Glauber dynamics of a lattice gas on the honeycomb bilayer

Every site of the honeycomb bilayer (each site has 3 in-plane bonds and 1 interlayer bond) has a particle (●) or none (○). A configuration's weight has a factor 2 per in-plane bond with both ends occupied, 1/4 per interlayer bond with both ends occupied and 3 per particle. At rate 1 each site is redrawn given the rest. Bound the generator's least nonzero decay rate Δ, for all large periodic systems whose sides are multiples of 6 cells.

All bounds and ranges are rounded outwards (lower limits down, upper ones up). The percentage width comes from the printed bounds.

Dobrushin's bound. A one-site difference between two coupled copies heals at rate 1. It spreads to a neighbour no faster than its influence, the total variation by which it changes that neighbour's law. So Δ ≥ 1 − Σ influence. Throughout, outside neighbours are treated as independent, even if shared or adjacent, which only adds cases. A site's law, as one neighbour (the partner) changes, with one row for each value of its odds:
other neighbours | odds ●:○ without the partner | P(●) if the partner is ●, ○ | influence
in-plane bond:
in-plane ●●, interlayer ● | 3:1 | 6/7, 3/4 | 3/28
in-plane ●●, interlayer ○ | 12:1 | 24/25, 12/13 | 12/325
in-plane ●○, interlayer ● | 3:2 | 3/4, 3/5 | 3/20
in-plane ●○, interlayer ○ | 6:1 | 12/13, 6/7 | 6/91
in-plane ○○, interlayer ● | 3:4 | 3/5, 3/7 | 6/35
interlayer bond:
in-plane ●●● | 24:1 | 6/7, 24/25 | 18/175
in-plane ●●○ | 12:1 | 3/4, 12/13 | 9/52
in-plane ●○○ | 6:1 | 3/5, 6/7 | 9/35
in-plane ○○○ | 3:1 | 3/7, 3/4 | 9/28
Here 1 − (3·6/35 + 1·9/28) gives Δ ≥ 23/140.

Pairs. Minus the generator is a sum H of projectors hₓ = 1 − (conditional average over site x), which commute unless adjacent, so H² ≥ H + Σ{h,h′} over bonds. Also {h,h′} ≥ −c(h + h′), with c the two sites' maximal correlation given the rest. The largest distinct values:
bond | their odds without each other | joint weights | c²
in-plane | 3:4, 3:4 | [[9,6], [6,8]] | 36²/(15·14·15·14) = 36/1225
interlayer | 3:1, 3:1 | [[9,12], [12,4]] | 108²/(21·16·21·16) = 81/784
So the largest c on each bond equals the largest influence, and this gains nothing on Dobrushin.

The coefficient of h may depend on the other sites, which h leaves alone. An exact check shows {h,h′} + ah + a′h′ ≥ 0 with these a, listed by the site's odds without its partner, for partner ●, ○:
in-plane bond: 3:1 → 0.17, 0.03; 12:1 → 0.12, −0.03; 3:2 → 0.21, 0.07; 6:1 → 0.14, −0.01; 3:4 → 0.25, 0.12
interlayer bond: 24:1 → 0.1, 0.24; 12:1 → 0.16, 0.36; 6:1 → 0.22, 0.45; 3:1 → 0.23, 0.52
Over its bonds, a site's a add up, for example, to 3·0.17 + 0.1 = 0.61 amid in-plane ●●●, interlayer ●; 3·0.12 + 0.24 = 0.6 amid in-plane ●●●, interlayer ○; 0.03 + 2·0.21 + 0.16 = 0.61 amid in-plane ●●○, interlayer ●; −0.03 + 2·0.14 + 0.36 = 0.61 amid in-plane ●●○, interlayer ○; 2·0.07 + 0.25 + 0.22 = 0.61 amid in-plane ●○○, interlayer ●; 0.17 − 2·0.01 + 0.45 = 0.6 amid in-plane ●○○, interlayer ○; 3·0.12 + 0.23 = 0.59 amid in-plane ○○○, interlayer ●. The largest possible sum is 0.61, so Δ ≥ 0.39.

Clusters. A semidefinite program shares the products in H² among the bonds and the connected sets of k sites, so that each set's Σb{h,h′} + Σah is ≥ 0 for every boundary. Then Δ ≥ 1 − Σa, summed over the sets that contain a site.
k | shapes | boundary cases | Δ ≥ (each a constant) | Δ ≥ (each a depends on the neighbours) | unknowns in the latter | seconds
2 | 2 | 25 | 0.164 | 0.416 | 18 | 0.02
3 | 2 | 145 | 0.227 | 0.452 | 75 | 0.1
4 | 6 | 812 | 0.281 | 0.484 | 195 | 6
Without the positive products of non-neighbours, k = 4 gives 0.472.

Upper bound. Δ ≤ ⟨H²⟩/⟨H⟩ for any test function. Take Σεₓuₓ, with u = 1, 0 on ●, ○ and ε changing sign across interlayer bonds only. With dₓ = hₓuₓ, the ratio is 1 + 2Σ_bonds Re(ε*ε′)⟨dd′⟩/Σ_sites |ε|²⟨d²⟩. Each average lies between its extremes over all boundary conditions of a surrounding patch:
patch | ⟨d²⟩ | ⟨dd′⟩ in-plane | ⟨dd′⟩ interlayer | Δ ≤
8 sites (0.01 s) | 0.118 to 0.179 | −0.0234 to −0.0079 | 0.0174 to 0.0272 | 0.771
10 sites (0.01 s) | 0.119 to 0.171 | −0.0227 to −0.01 | 0.0176 to 0.026 | 0.722
14 sites (0.02 s) | 0.12 to 0.153 | −0.0208 to −0.0125 | 0.018 to 0.0238 | 0.638
20 sites (0.5 s) | 0.132 to 0.15 | −0.0171 to −0.0127 | 0.0187 to 0.0206 | 0.622
Per cell, the last is 1 + (−12·0.0127 − 4·0.0187)/(4·0.15). So 0.484 ≤ Δ ≤ 0.622, a width of 22% of the upper bound.